An electron and a repulsive charge in a spherical cavity: Temple and Lehmann bounds

In effective atomic units, H = −½∇² + 1/r acts in the 3D continuum region r < 6, with ψ = 0 at r = 6. Enclose E, the lowest level with ℓ = 0. Levels are counted within that sector.

Bounds, including intermediate ones, are rounded outwards (lower ones down, upper ones up). Gaps and percentages come from the printed numbers.

If E < ρ ≤ E₂, the second level, then (H − E)(H − ρ) ≥ 0. That gives Temple's E ≥ ⟨H⟩ − variance/(ρ − ⟨H⟩) whenever ⟨H⟩ < ρ. Since 1/r ≥ 1/6, and the second level without it is at least 0.5483, E₂ ≥ 0.7149. Rounding down, take ρ = 0.71.

Put r = 6x and write the radial function as f(x). On 0 < x < 1,
  Hf = [−x f″ − 2f′ + 12f]/(72x).
The measure is x² dx, and f needs f(1) = 0. The first three basis functions are
  f₁ = 1 − x,  Hf₁ = (7/36)/x − 1/6
  f₂ = x − x²,  Hf₂ = −(1/36)/x + 1/4 − (1/6)x
  f₃ = x² − x³,  Hf₃ = −1/12 + (1/3)x − (1/6)x²
i, j | ⟨fᵢ, fⱼ⟩ | ⟨fᵢ, Hfⱼ⟩ | ⟨Hfᵢ, Hfⱼ⟩
1, 1 | 1/30 | 1/54 | 19/1296
1, 2 | 1/60 | 17/2160 | 1/288
2, 2 | 1/105 | 1/216 | 1/405
1, 3 | 1/105 | 1/240 | 11/6480
2, 3 | 1/168 | 1/336 | 23/12960
3, 3 | 1/252 | 11/5040 | 5/3024

Alone, f₁ has ⟨H⟩ = 5/9 ≈ 0.55556 and variance 0.13117. Subtracting 0.13117/0.15444 ≈ 0.84933 gives E ≥ −0.294.
The 2×2 secular equation 432ε² − 744ε + 259 = 0 has roots 0.48432 and 1.2380 (rounded up), so E ≤ 0.48432. Lehmann's vector, which maximizes the Temple bound, is near
  f = f₁ + 6f₂ = 1 + 5x − 6x²,
  Hf = (1/36)/x + 4/3 − x,
with ⟨H⟩ = 1057/2178 ≈ 0.48531 and variance 0.016504. Subtracting 0.016504/0.22469 ≈ 0.07345 gives E ≥ 0.4118.
The 3×3 secular equation 864ε³ − 3360ε² + 3584ε − 1043 = 0 has roots 0.48134, 1.0754 and 2.3322 (rounded up), so E ≤ 0.48134. Lehmann's vector is near
  f = f₁ + 10f₂ − 6f₃ = 1 + 9x − 16x² + 6x³,
  Hf = −(1/12)/x + 17/6 − (11/3)x + x²,
with ⟨H⟩ = 391/798 ≈ 0.48997 and variance 0.008149. Subtracting 0.008149/0.2200 ≈ 0.03704 gives E ≥ 0.4529.

More polynomials close the gap, which is given relative to Δ = E₂ − E ≈ 0.535:
functions | Ritz upper | Temple with Ritz's vector | Lehmann lower | gap/Δ | seconds
1 | 0.56 | −0.30 | −0.30 | 1.6 | 0.002
2 | 0.485 | 0.410 | 0.413 | 0.13 | 0.002
3 | 0.482 | 0.425 | 0.455 | 0.050 | 0.003
4 | 0.47895 | 0.47813 | 0.47859 | 6.7e-4 | 0.003
6 | 0.4789321 | 0.4789268 | 0.4789301 | 3.7e-6 | 0.006
8 | 0.4789320134 | 0.4789319937 | 0.4789320067 | 1.3e-8 | 0.008

The lower bound that each floor gives, with three functions (the last is min Hψ/ψ for a polynomial with one node):
floor | ρ | Lehmann
potential's minimum | 0.7149 | 0.4566
local energy | 1.013 | 0.4754
At ρ = 0.71, raising the lower bound from 0.455 to 0.4789320067 closes 89% of the 3-function gap.

The sector's lowest level of H + gr² is concave in g, with slope ⟨r²⟩. Local-energy bounds put it above 0.4803274 at g = 0.0001, above 0.4775350 at g = −0.0001 and below 0.4789321 at g = 0. The two chords give 13.953 ≤ ⟨r²⟩ ≤ 13.971.